Zero-range trimers of two identical ¹⁶⁸Er bosons and one ¹⁷⁴Yb atom

Two identical ¹⁶⁸Er bosons and one ¹⁷⁴Yb atom are at rest in the continuum, with orbital angular momentum L = 0. Units are such that ħ²/2m = 1 and 28/29. The ¹⁶⁸Er–¹⁷⁴Yb and ¹⁶⁸Er–¹⁶⁸Er pairs have zero-range s-wave forces, which act only while the third particle's wave number q is below Λ = 1. The scattering length is a₁ = −20, −200, −3000, ∞, 1000, 200 or 10 for the first, with a₂ = ∞. Enclose the trimers' energies E = −B.

Bounds and ranges are rounded outwards (lower ends down, upper ends up), with λ and each entry of Schur's maximum rounded up. Percentage excesses and successive ratios come from the printed bounds.

Counting levels. Below the dimer threshold, the number of levels under −B equals the number of eigenvalues above 1 of the Skorniakov–Ter-Martirosian kernel K(q, q′) on 0 < q < Λ (Birman–Schwinger). With k = ħ²/2m, a pair ij and its spectator l have kinetic energy κp² + νq², where κ = kᵢ + kⱼ and ν = kₗ + kᵢkⱼ/κ, and d(q) is the pair's inverse scattering amplitude. Passing a particle k from a pair κ to a pair κ′ contributes w/(π sin φ) times the Legendre function Q₀(z) = artanh(1/z), where sin φ = k/√(κκ′) and w counts the exchanges:
¹⁶⁸Er–¹⁷⁴Yb has κ = 57/29 and ν = 85/57, so d₁(q) = √(0.7587q² + (29/57)B) − 1/a₁;
¹⁶⁸Er–¹⁶⁸Er has κ = 2 and ν = 85/58, so d₂(q) = √((85/116)q² + (1/2)B) − 1/a₂;
w = 1 and sin φ ≈ 0.4912 give K₁₁ ≈ 0.6480 Q₀[((57/29)q² + (57/29)q′² + B)/((56/29)qq′)]/√(d₁(q) d₁(q′));
w = √2 and sin φ ≈ 0.5044 give K₁₂ ≈ 0.8925 Q₀[(2q² + (57/29)q′² + B)/(2qq′)]/√(d₁(q) d₂(q′)).
K is symmetric, and its other blocks vanish. These decimals are rounded, and everything is calculated from the unrounded κ, ν and sin φ.

Scale invariance. At B = 1/a = 0 and without the cut-off, each block multiplies q^(is − 1/2) by 2w sinh(φs)/[s sin 2φ cosh(πs/2)], with q measured in units of √κ. At s = 0 these form the matrix [1.2001, 1.7166; 1.7166, 0], whose top eigenvalue is at most λ = 2.419. It falls to 1 at s₀ ∈ [1.00629, 1.00630], so when every a is infinite there is an Efimov tower, with energy ratios tending to exp(2π/s₀) ≈ 515. Since Q₀ is positive and falls as B grows, Schur's test rules out levels below −B if d(q) ≥ λq√(ν/κ) for all q < Λ. Take a₁ = ∞. The worst q is Λ, so B ≤ max of κ(λΛ√(ν/κ) + 1/a)² − νΛ², that is of 7.24 and 7.12.

Sharper tests. A trace of K² or K⁴ below 1 also excludes levels. For two-sided bounds, K is interpolated at n Gauss points on each of about 5 panels (more at shallower depths). Analyticity bounds the error in the Hilbert–Schmidt norm by a δ ∝ 3⁻ⁿ, and no eigenvalue moves by more. For the lowest level:
test | B ≥ | B ≤ | its excess over the best lower bound | time
Schur's test | – | 7.24 | 11464% | <0.01 s
tr K² < 1 | – | 0.103 | 65% | 0.06 s
tr K⁴ < 1 | – | 0.0671 | 7.2% | 0.06 s
n = 7, δ ≈ 0.080 | 0.024 | 0.097 | 55% | 0.1 s
n = 10, δ ≈ 0.0029 | 0.0615 | 0.0637 | 1.7% | 0.1 s
n = 14, δ ≈ 3.6×10⁻⁵ | 0.062593 | 0.062620 | 0.022% | 0.1 s
n = 19, δ ≈ 1.5×10⁻⁷ | 0.06260643 | 0.06260668 | 0.00040% | 0.1 s
At that level K's largest eigenvalues in size are about 1.000, −0.504, 0.200, −0.101 and 0.039; all but the 1 are slack in the traces. The leading eigenvector is 66% ¹⁶⁸Er–¹⁷⁴Yb and 34% ¹⁶⁸Er–¹⁶⁸Er. As the depth below threshold shrinks, the three highest eigenvalues rise (uncertified; the trace runs over all, unrounded):
depth | first | second | third | tr K²
6 | 0.0549 | 0.00029 | 1.8×10⁻⁶ | 0.003780
0.6 | 0.4242 | 0.0278 | 0.00201 | 0.2266
0.06 | 1.010 | 0.2043 | 0.0406 | 1.333
0.006 | 1.446 | 0.4992 | 0.1587 | 2.970
0.0006 | 1.725 | 0.8053 | 0.3358 | 4.717
6×10⁻⁶ | 2.026 | 1.300 | 0.7386 | 8.248
6×10⁻⁸ | 2.170 | 1.627 | 1.097 | 11.78

The spectrum, with n = 19 (14 for the last column) and up to five levels. Depths are measured from the threshold.
a₁ | threshold B | depths of the levels | any other is shallower than
−20 | 0 | [0.04155, 0.04156] | 1×10⁻⁹
−200 | 0 | [0.06029, 0.06030]; [3.655×10⁻⁵, 3.656×10⁻⁵] | 1×10⁻⁹
−3000 | 0 | [0.06245, 0.06246]; [0.0001120, 0.0001121]; [2.339×10⁻⁸, 2.340×10⁻⁸] | 1×10⁻⁹
∞ | 0 | [0.062606, 0.062607]; [0.00011910, 0.00011911]; [2.3132×10⁻⁷, 2.3134×10⁻⁷] | 1×10⁻⁹
1000 | 1.966×10⁻⁶ | [0.06307, 0.06308]; [0.0001395, 0.0001396]; [4.586×10⁻⁷, 4.588×10⁻⁷] | 1×10⁻⁹
200 | 4.914×10⁻⁵ | [0.06491, 0.06492]; [0.0002038, 0.0002039] | 5×10⁻⁹
10 | 0.01966 | [0.09973, 0.09974] | 2×10⁻⁶
At a = ∞ successive ratios lie in [525.6, 525.7] and [514.8, 515.0], against the limit of about 515.